Lower bounds from smaller clusters, for α p p̄ p̄ K⁻

Five point charges move in continuous three-dimensional space, with H = Σ pᵢ²/2mᵢ + Σᵢ<ⱼ qᵢqⱼ/rᵢⱼ and ħ = 1. Particles 1 to 5 are α, p, p̄, p̄, K⁻, with charges +2, +1, −1, −1, −1 and masses 35.28, 8.88, 8.88, 8.88, 4.672 in muon masses, so that energies are in muonic hartree. Only Coulomb forces act, and nothing decays. E is the bottom of the spectrum, at zero total momentum, with identical particles symmetric in space. Labels such as 13 name groups of particles. Bound E by splitting H.

Bounds are rounded outwards (lower ones down, upper ones up), with each ν in the sums over pairs rounded down. Gaps, and percentages of them, come from the printed numbers.

If H is split into pieces, E is at least the sum of their ground energies. An attraction −g/r with kinetic energy νk²/2, where the momentum k is conjugate to the separation, has the ground energy −g²/(2ν). An isolated pair has ν = 1/mᵢ + 1/mⱼ:
attracting pairs | g | ν | energy alone
13, 14 | 2 | 1/35.28 + 1/8.88 | −14.19
15 | 2 | 1/35.28 + 1/4.672 | −8.251
23, 24 | 1 | 1/8.88 + 1/8.88 | −2.22
25 | 1 | 1/8.88 + 1/4.672 | −1.531

Drop the repulsions (12, 34, 35, 45) and divide each particle's kinetic energy equally among its attractions. Rounded down, the pairs get ν₁₃ = ν₁₄ = 0.06575; ν₁₅ = 0.1164; ν₂₃ = ν₂₄ = 0.09384; ν₂₅ = 0.1445, so E ≥ −½[2 × 4/0.06575 + 4/0.1164 + 2 × 1/0.09384 + 1/0.1445] ≥ −92.136. Better, particle 1 gives 0.5 to 13 and 0.5 to 14; 2 gives 0.5 to 23 and 0.5 to 24; 3 gives 0.96 to 13 and 0.04 to 23; 4 gives 0.96 to 14 and 0.04 to 24; 5 gives 0.67 to 15 and 0.33 to 25. Then ν₁₃ = ν₁₄ = 0.1222; ν₁₅ = 0.1434; ν₂₃ = ν₂₄ = 0.06081; ν₂₅ = 0.07063, and E ≥ −½[2 × 4/0.1222 + 4/0.1434 + 2 × 1/0.06081 + 1/0.07063] ≥ −70.205.

At zero total momentum p₁ can be eliminated, and any combination Σcₙpₙ with cⱼ − cᵢ = 1 (and c₁ = 0) is conjugate to the separation of i and j. A semidefinite program picks
k₁₃ = 0.282p₂ + p₃ + 0.123p₄ + 0.147p₅, ν₁₃ = 0.1281
k₁₄ = 0.282p₂ + 0.123p₃ + p₄ + 0.147p₅, ν₁₄ = 0.1281
k₁₅ = 0.167p₂ + 0.063p₃ + 0.063p₄ + p₅, ν₁₅ = 0.1962
k₂₃ = −0.69p₂ + 0.31p₃ − 0.068p₄ − 0.105p₅, ν₂₃ = 0.0975
k₂₄ = −0.69p₂ − 0.068p₃ + 0.31p₄ − 0.105p₅, ν₂₄ = 0.0975
k₂₅ = −0.432p₂ − 0.039p₃ − 0.039p₄ + 0.568p₅, ν₂₅ = 0.1188
To three decimals, Σνk² is 0.141p₂² + 0.141p₃² + 0.141p₄² + 0.242p₅² + 0.057p₂·p₃ + 0.057p₂·p₄ + 0.057p₂·p₅ + 0.057p₃·p₄ + 0.057p₃·p₅ + 0.057p₄·p₅, and twice the kinetic energy is 0.141p₂² + 0.141p₃² + 0.141p₄² + 0.242p₅² + 0.057p₂·p₃ + 0.057p₂·p₄ + 0.057p₂·p₅ + 0.057p₃·p₄ + 0.057p₃·p₅ + 0.057p₄·p₅. Unrounded, the latter minus the former is positive semidefinite. So E ≥ −½[2 × 4/0.1281 + 4/0.1962 + 2 × 1/0.0975 + 1/0.1188] ≥ −55.885.

A triple can also keep part of a repulsion. Each takes a positive part of the kinetic form, which fixes its three ν (rounded here, with their shares of the isolated values; the rest of each is spent in triples that lack that pair). Its energy is at least inf (hφ)/φ for its Hamiltonian h and any φ > 0 (Barta). Here log φ is a polynomial of 255 terms in compactified distances, and Bernstein expansions verify the infimum. With optimized shares:
134: potential −0.92/r₁₃ − 0.92/r₁₄ + 1/r₃₄, with ν₁₃ = 0.05758 (41%), ν₁₄ = 0.05758 (41%), ν₃₄ = 0.04929 (22%). Its pair 13 alone would have −7.350, and the triple is above −7.4451.
135 (and likewise 145): potential −0.56/r₁₃ − 0.85/r₁₅ + 0.76/r₃₅, with ν₁₃ = 0.04036 (29%), ν₁₅ = 0.08955 (37%), ν₃₅ = 0.07071 (22%). Its pair 15 alone would have −4.034, and the triple is above −4.0748.
235 (and likewise 245): potential −0.19/r₂₃ − 0.265/r₂₅ + 0.24/r₃₅, with ν₂₃ = 0.03391 (15%), ν₂₅ = 0.05379 (16%), ν₃₅ = 0.00326 (1.0%). Its pair 25 alone would have −0.6528, and the triple is above −0.6597.
123 (and likewise 124): potential −0.52/r₁₃ − 0.81/r₂₃ + 0.82/r₁₂, with ν₁₃ = 0.04244 (30%), ν₂₃ = 0.10164 (45%), ν₁₂ = 0.01571 (11%). Its pair 23 alone would have −3.228, and the triple is above −3.2585.
125: potential −0.3/r₁₅ − 0.47/r₂₅ + 0.36/r₁₂, with ν₁₅ = 0.05372 (22%), ν₂₅ = 0.09732 (30%), ν₁₂ = 0.00788 (5.6%). Its pair 25 alone would have −1.135, and the triple is above −1.1964.
No attraction goes to 234. So E ≥ −7.4451 − 2 × 4.0748 − 2 × 0.6597 − 2 × 3.2585 − 1.1964 ≥ −24.628.

From above, the separately calculated fragments 134 + 25 give E ≤ −22.034, which 300 correlated Gaussians don't improve. Relative to that energy:
pieces | E ≥ | gap | seconds
pairs, equal shares | −92.136 | 318% | –
pairs, tuned shares | −70.205 | 219% | –
pairs, mixed momenta | −55.885 | 154% | 0.06
triples | −24.628 | 12% | 170
Thus −24.628 ≤ E ≤ −22.034, from the row for triples. Triples close 92% of the gap that pairs leave.

The rest is uncertified. The triples' own trial energies add up to −24.369, so up to about 10% of their gap comes from bounding them, and the rest from the splitting. With the repulsions dropped, the best triples would give about −54.4. The last column is the loss, relative to |E|, of the best splitting without that triple and its copies.
triple | loss without it
134 | 28%
135 (×2) | 28%
235 (×2) | 4.4%
123 (×2) | 34%
125 | 4.7%